Five strictly correlated dipoles in a power-law dot

In the continuous plane, five dipoles have a density ρ ∝ (1 + r²/4)⁻⁴. Pairs at distance d repel with w = 1/d³. V is the least mean repulsion of any plan, a joint distribution of the 5 positions with density ρ.

Bounds on V are rounded outwards (lower ones down, upper ones up), and percentages come from the printed numbers.

A first bound uses only ∫r²ρ = 5·2 = 10. As Σ_{i<j} d² = 5Σ|r_i|² − |Σr_i|², the mean d² of the 10 pairs is at most (1/2)·10 = 5, and since w is falling and convex in d², V is at least 10 times w at that d²: V ≥ 0.89.

Upper bounds. The mean number N(r) within r is 1, 2, … at r = 0.556, 0.862, 1.20, 1.69. Cut ρ into 2000 thin annuli of equal weight, deal them into 400 equally likely configurations, optimize each one's angles and rotate it at random. Placing dipoles at N(r) = t, 1 + t, 2 + t, … for 0 < t < 1 gives V ≤ 3.45322, the zigzag t, 2 − t, 2 + t, 4 − t, 4 + t gives 3.07675, and annealing the deal gives 3.01907 (4 s).

Lower bounds. Suppose w ≥ g = u(r) + u(r′) + Σ_{l≤L} K_l(r, r′) cos lθ at all radii and mutual angles θ, where each kernel K_l is positive semidefinite. Summed over all pairs and self-pairs, its term is a sum of squared multipole moments, which average at least those of ρ (zero for l > 0). So V ≥ 4∫ρu + ½∬ρρK₀ − ½Σ∫ρK_l(r, r). A semidefinite program finds g in 18 radial splines, and interval arithmetic checks it everywhere, lowering it slightly where needed. Gaps to the best plan are relative to its repulsion:
L | unknowns | V ≥ | gap | time | g at r = r′ = 1
0 | 171 | 1.84733 | 39% | 5 s | 0.125
1 | 342 | 2.87381 | 4.8% | 11 s | 0.335 + 0.329 cos θ
2 | 513 | 3.01698 | 0.069% | 11 s | 0.494 + 0.517 cos θ + 0.141 cos 2θ
3 | 684 | 3.01718 | 0.063% | 13 s | 0.497 + 0.521 cos θ + 0.143 cos 2θ + 0.003 cos 3θ
4 | 855 | 3.01726 | 0.060% | 14 s | 0.496 + 0.520 cos θ + 0.143 cos 2θ + 0.003 cos 3θ
Terms of g under 0.0005 in size are left out.

So 3.01726 ≤ V ≤ 3.01907. What follows is uncertified.

The bound's derivative approximates the Kantorovich potential v = δV/δρ; a trap −v would balance the repulsion. The last three columns are averages over the best plan, for a dipole at r and for the count within r:
r | N(r) | ρ | v − v(2.8) | outward force | distance to nearest neighbour | count's variance
0.23 | 0.19 | 1.1 | 4.07 | 2.3 | 1.1 | 0.16
0.42 | 0.61 | 1.0 | 3.53 | 3.3 | 1.1 | 0.24
0.58 | 1.08 | 0.86 | 2.99 | 3.4 | 1.1 | 0.07
0.73 | 1.56 | 0.72 | 2.48 | 3.3 | 1.1 | 0.32
0.87 | 2.03 | 0.60 | 2.03 | 3.0 | 1.1 | 0.43
1 | 2.44 | 0.49 | 1.67 | 2.6 | 1.1 | 0.38
1.2 | 3.01 | 0.35 | 1.20 | 2.0 | 1.2 | 0.02
1.4 | 3.49 | 0.24 | 0.852 | 1.5 | 1.3 | 0.32
1.6 | 3.87 | 0.17 | 0.594 | 1.1 | 1.5 | 0.42
2 | 4.38 | 0.075 | 0.269 | 0.58 | 1.7 | 0.32
2.8 | 4.81 | 0.016 | 0 | 0.18 | 2.4 | 0.16

How closely the rounded series for g follow w at r = r′ = 1:
θ | w | L = 1 | L = 2 | L = 4
15° | 56.210 | 0.653 | 1.115 | 1.124
30° | 7.210 | 0.620 | 1.012 | 1.018
45° | 2.230 | 0.568 | 0.860 | 0.862
60° | 1.000 | 0.500 | 0.682 | 0.682
75° | 0.554 | 0.420 | 0.506 | 0.505
90° | 0.354 | 0.335 | 0.353 | 0.353
105° | 0.250 | 0.250 | 0.238 | 0.240
120° | 0.192 | 0.171 | 0.165 | 0.168
150° | 0.139 | 0.050 | 0.117 | 0.117
180° | 0.125 | 0.006 | 0.118 | 0.116

Each program's dual is a relaxed pair distribution. In any plan 5 + 2⟨Σ_{i<j} cos lθ⟩ is a mean square, but these distributions need to keep it nonnegative only for l ≤ L:
l | L = 1 | L = 2 | L = 4 | plan
1 | 0.1 | 1.0 | 1.0 | 1.0
2 | −8 | 0.7 | 0.6 | 0.6
3 | 11 | 1.7 | 1.3 | 0.9
4 | 13 | 15 | 15 | 15
5 | −3 | 2.7 | 1.1 | 1.1
6 | 5 | 3 | 2.9 | 5

Some of the plan's configurations, as radii and angles from the outermost, with their repulsion before rounding:
1.5 at 0°, 1.4 at 92°, 1.0 at 272°, 0.98 at 180°, 0.17 at 39°: repulsion 3.19
1.8 at 0°, 1.5 at 96°, 0.96 at 276°, 0.82 at 180°, 0.29 at 34°: repulsion 3.11
2.4 at 0°, 1.3 at 94°, 1.1 at 274°, 0.67 at 180°, 0.38 at 14°: repulsion 3.01
2.9 at 0°, 1.4 at 100°, 0.98 at 280°, 0.62 at 181°, 0.45 at 24°: repulsion 2.93
2.3 at 0°, 1.9 at 113°, 0.75 at 291°, 0.67 at 183°, 0.52 at 52°: repulsion 2.85